The hyperfine ground state of an organic radical with 32 nuclei

A spin 1/2, S₁, has H = Σ A S₁·I (model values, MHz) with 1 × ³¹P (I = 1/2, A = 50), 2 × ¹H (I = 1/2, A = 6), 9 × ²H (I = 1, A = 5), 3 × ¹H (I = 1/2, A = 4), 9 × ²H (I = 1, A = 2), 3 × ¹H (I = 1/2, A = 1), 2 × ²H (I = 1, A = −3) and 3 × ¹H (I = 1/2, A = −20). Bound the lowest energy E₀.

Bounds are rounded outwards (lower ones down, upper ones up), term by term in the sums for δ and for the coupled state. Errors come from the printed bounds.

E₀ is at least the sum of the minima of H's parts, and for spins a ≤ b a dot product lies between −a(b+1) and ab. Nucleus by nucleus, E₀ ≥ −50×(1/2)×(1/2 + 1) − 2×6×(1/2)×(1/2 + 1) − 9×5×(1/2)×(1 + 1) − 3×4×(1/2)×(1/2 + 1) − 9×2×(1/2)×(1 + 1) − 3×1×(1/2)×(1/2 + 1) − 2×3×(1/2)×1 − 3×20×(1/2)×(1/2) = −138.75.

Call the groups' total spins S₂ to S₉. A star of bonds has no sign problem, so by Perron–Frobenius the ground state has each at its largest size, K = 1/2 for S₂, 2×1/2 = 1 for S₃, 9×1 = 9 for S₄, 3×1/2 = 3/2 for S₅, 9×1 = 9 for S₆, 3×1/2 = 3/2 for S₇, 2×1 = 2 for S₈ and 3×1/2 = 3/2 for S₉. Lieb–Mattis gives its total spin, S = |1/2 + 1 + 9 + 3/2 + 9 + 3/2 − 2 − 3/2 − 1/2| = 37/2. The collinear state gives E₀ ≤ −(1/2)×(50×1/2 + 6×1 + 5×9 + 4×3/2 + 2×9 + 1×3/2 + 3×2 + 20×3/2) = −68.75, and group by group E₀ ≥ −50×(1/2)×(1/2 + 1) − 6×(1/2)×(1 + 1) − 5×(1/2)×(9 + 1) − 4×(1/2)×(3/2 + 1) − 2×(1/2)×(9 + 1) − 1×(1/2)×(3/2 + 1) − 3×(1/2)×2 − 20×(1/2)×(3/2) = −102.75.

Slice the couplings into nested layers, each with one coupling to a sum of spins S(…):
  44 S₁·S₂ ≥ −44×(1/2)×(1/2 + 1) = −33
  S₁·S(2,3) ≥ −1×(1/2)×(3/2 + 1) = −1.25
  S₁·S(2,3,4) ≥ −1×(1/2)×(21/2 + 1) = −5.75
  2 S₁·S(2,3,4,5) ≥ −2×(1/2)×(12 + 1) = −13
  S₁·S(2…6) ≥ −1×(1/2)×(21 + 1) = −11
  S₁·S(2…7) ≥ −1×(1/2)×(45/2 + 1) = −11.75
  −3 S₁·S₈ ≥ −3×(1/2)×2 = −3
  −20 S₁·S₉ ≥ −20×(1/2)×(3/2) = −15
So E₀ ≥ −93.75.

The negative couplings give at least −18, and the positive ones can be treated better. For spin 1/2 and A > 0 the ground state has every group up and the central spin down, mixed with single flip-flops. Its energy is −ΣAK/2 − δ, where the secular equation reads δ = Σ A²K/(2ΣAK + 2δ − A). Here 2ΣAK = 203 and A²K = 50²×1/2 = 1250, 6²×1 = 36, 5²×9 = 225, 4²×3/2 = 24, 2²×9 = 36, 1²×3/2 = 1.5. The right side falls with δ, so upper and lower bounds alternate, starting from half the largest A:
  δ ≤ 25 gives δ ≥ 1250/203 + 36/247 + 225/248 + 24/249 + 36/251 + 1.5/252 ≥ 6.157 + 0.145 + 0.907 + 0.096 + 0.143 + 0.005 = 7.453
  δ ≥ 7.453 gives δ ≤ 1250/167.906 + 36/211.906 + 225/212.906 + 24/213.906 + 36/215.906 + 1.5/216.906 ≤ 7.445 + 0.17 + 1.057 + 0.113 + 0.167 + 0.007 = 8.959
  δ ≤ 8.959 gives δ ≥ 1250/170.918 + 36/214.918 + 225/215.918 + 24/216.918 + 36/218.918 + 1.5/219.918 ≥ 7.3134 + 0.1675 + 1.042 + 0.1106 + 0.1644 + 0.0068 = 8.8047
  δ ≥ 8.8047 gives δ ≤ 1250/170.6094 + 36/214.6094 + 225/215.6094 + 24/216.6094 + 36/218.6094 + 1.5/219.6094 ≤ 7.3267 + 0.1678 + 1.0436 + 0.1108 + 0.1647 + 0.0069 = 8.8205
So E₀ ≥ −18 − (203/4 + 8.8205) = −77.5705.

From above, couple spins of sizes a and b to c (a ⊗ b → c), step by step. In a coupled state Sᵢ acts as gᵢS(X) (projection theorem), with g = 1 at first. Joining X to Y adds the energy G times the product S(X)·S(Y), where G = Σ A gᵢgⱼ over the bonds between them:
  Align S(1,8,9) to 4: g = 1/8 for spin 1/2, 3/8 for spin 3/2 and 1/2 for spin 2, inner bonds −3×1 − 20×0.75 = −18.
  Align S(3,4,5,6) to 41/2: g = 2/41 for spin 1, 3/41 for spin 3/2 and 18/41 for spin 9.
  S(1,8,9) with S₂, 4 ⊗ 1/2 → 7/2: product (15.75 − 20 − 0.75)/2 = −2.5, G = 50×(1/8) = 6.25, energy −15.625; g scales by (20 − 2.5)/15.75 = 10/9 and −1/9.
  S(1,2,8,9) with S(3,4,5,6), 7/2 ⊗ 41/2 → 17: product (306 − 15.75 − 440.75)/2 = −75.25, G = 6×(2/41)×(5/36) + 5×(5/36)×(18/41) + 4×(3/41)×(5/36) + 2×(5/36)×(18/41) = 125/246, energy < −38.2367; g scales by (15.75 − 75.25)/306 = −7/36 and 43/36.
  S(1…6,8,9) with S₇, 17 ⊗ 3/2 → 37/2: product (360.75 − 306 − 3.75)/2 = 25.5, G = 1×(−35/1296) = −35/1296, energy −595/864.
So E₀ ≤ −18 − 15.625 − 38.2367 − 595/864 < −72.550, with S = 37/2.

Diagonalizing 5059 states certifies −76.035 ≤ E₀ ≤ −76.034 MHz. Measured from the upper end, and relative to the 7.284 that it gains below the collinear state, the errors are 861% for nuclei, 367% for groups, 243% for layers, 21% for δ and 48% for the coupled state. At total Sᶻ = 37/2, ⟨Sᶻ⟩ ≈ −0.430 for S₁, 0.431 for S₂, 0.983 for S₃, 8.874 for S₄, 1.483 for S₅, 8.956 for S₆, 1.497 for S₇, −1.891 for S₈ and −1.404 for S₉, which add up to it apart from rounding.